Xe–H stretches of XeH₂ with 2 quanta

In XeH₂, take 2 Xe–H bonds that share their Xe atom, and no other motion. With Δrᵢ a bond's extension and Morse parameters a = 1.3 Å⁻¹, let xᵢ = aᵢΔrᵢ ∈ ℝ, pᵢ = −i∂/∂xᵢ and yᵢ = 1 − exp(−xᵢ). Masses, angles and B3LYP/def2-TZVPP force constants, rounded, give in cm⁻¹

H = 28.5(p₁² + p₂²) − 0.43p₁p₂ + 16600(y₁² + y₂²) + 5830y₁y₂.

With eigenvalues E₀ ≤ E₁ ≤ … counted by multiplicity, enclose the cluster E₃ to E₅, in which the bonds share 2 quanta. All claims are about this model, not about experiment.

Bounds, including derived ones and the highest Ritz value, are rounded outwards (lower ones down, upper ones up), and the fraction paid for each cross term is rounded up. Percentages come from the printed numbers.

Uncoupled, the Morse levels are 1375.645(v + ½) − 28.5(v + ½)². In products of those states the cluster's diagonal energies are 3954.2 for |20⟩, |02⟩; 4021.2 for |11⟩. Moving one quantum gives elements such as ⟨20|H|11⟩ = 148.3; for harmonic bonds 1 and 2 with a single quantum it would be −0.215·24.13 + 2915/24.13 = 115.6, where 24.13 is √(16600/28.5). The eigenvalues of this block are the usual local-mode estimate, and are not bounds.

To count levels, pay for each cross term out of its two squares (2|ab| ≤ a² + b²). That leaves 0.992 of the pᵢ² terms and 0.824 of the yᵢ² terms, so H is at least a sum of Morse oscillators with levels 1243.729(v + ½) − 28.272(v + ½)². It gives E₃ ≥ 3547.4, which is 209 too low. But it has just 6 states with at most 2 quanta, and the lowest of the others, |03⟩, proves E₆ ≥ 4621.5.

That is 415 above the highest Ritz value in those 6 products, 4206.78, so Temple's inequality, with that Ritz vector's variance, gives E₅ ≥ 4069.06. For the other levels it would divide by spacings inside the cluster. Lehmann's method needs only the outer gap: if (H − λ)(H − 4621.5) is negative on a j-dimensional space, then E_(6−j) > λ. The table gives the distance between Lehmann's and Ritz's bounds before rounding, for three levels and for the widest in the cluster, which is also given relative to the cluster's spread of 424.

quanta in the basis | functions | E₀ | E₃ | E₅ | widest | widest/spread | time
≤ 2 | 6 | 0.56 | 74 | 140 | 140 | 33% | 20 ms
≤ 4 | 15 | 0.010 | 8.8 | 31 | 31 | 7.3% | 30 ms
≤ 6 | 28 | 0.00042 | 0.67 | 0.26 | 0.67 | 0.16% | 30 ms
≤ 8 | 45 | 1.9×10⁻⁵ | 0.046 | 0.042 | 0.046 | 0.011% | 40 ms

The best enclosures are 1357.85016 ≤ E₀ ≤ 1357.85019 and the following. The last column is the Ritz state's weight on products with all quanta in one bond, uncertified.

level | enclosure | block's eigenvalue | which is | weight
E₃ | [3756.821, 3756.868] | 3777.95 | too high | 0.57
E₄ | [3924.939, 3924.965] | 3949.72 | too high | 0.98
E₅ | [4180.517, 4180.560] | 4201.93 | too high | 0.42

The same calculation encloses the lower clusters. The lowest 2 levels of a cluster span [217.30, 217.32] with 1 quantum and [168.07, 168.15] with 2. So for these Xe–H bonds the span provably shrinks from 1 to 2 quanta.

Gaps and ratios use the printed bounds unless stated. Intermediate decimals and uncertified values are each rounded from full precision.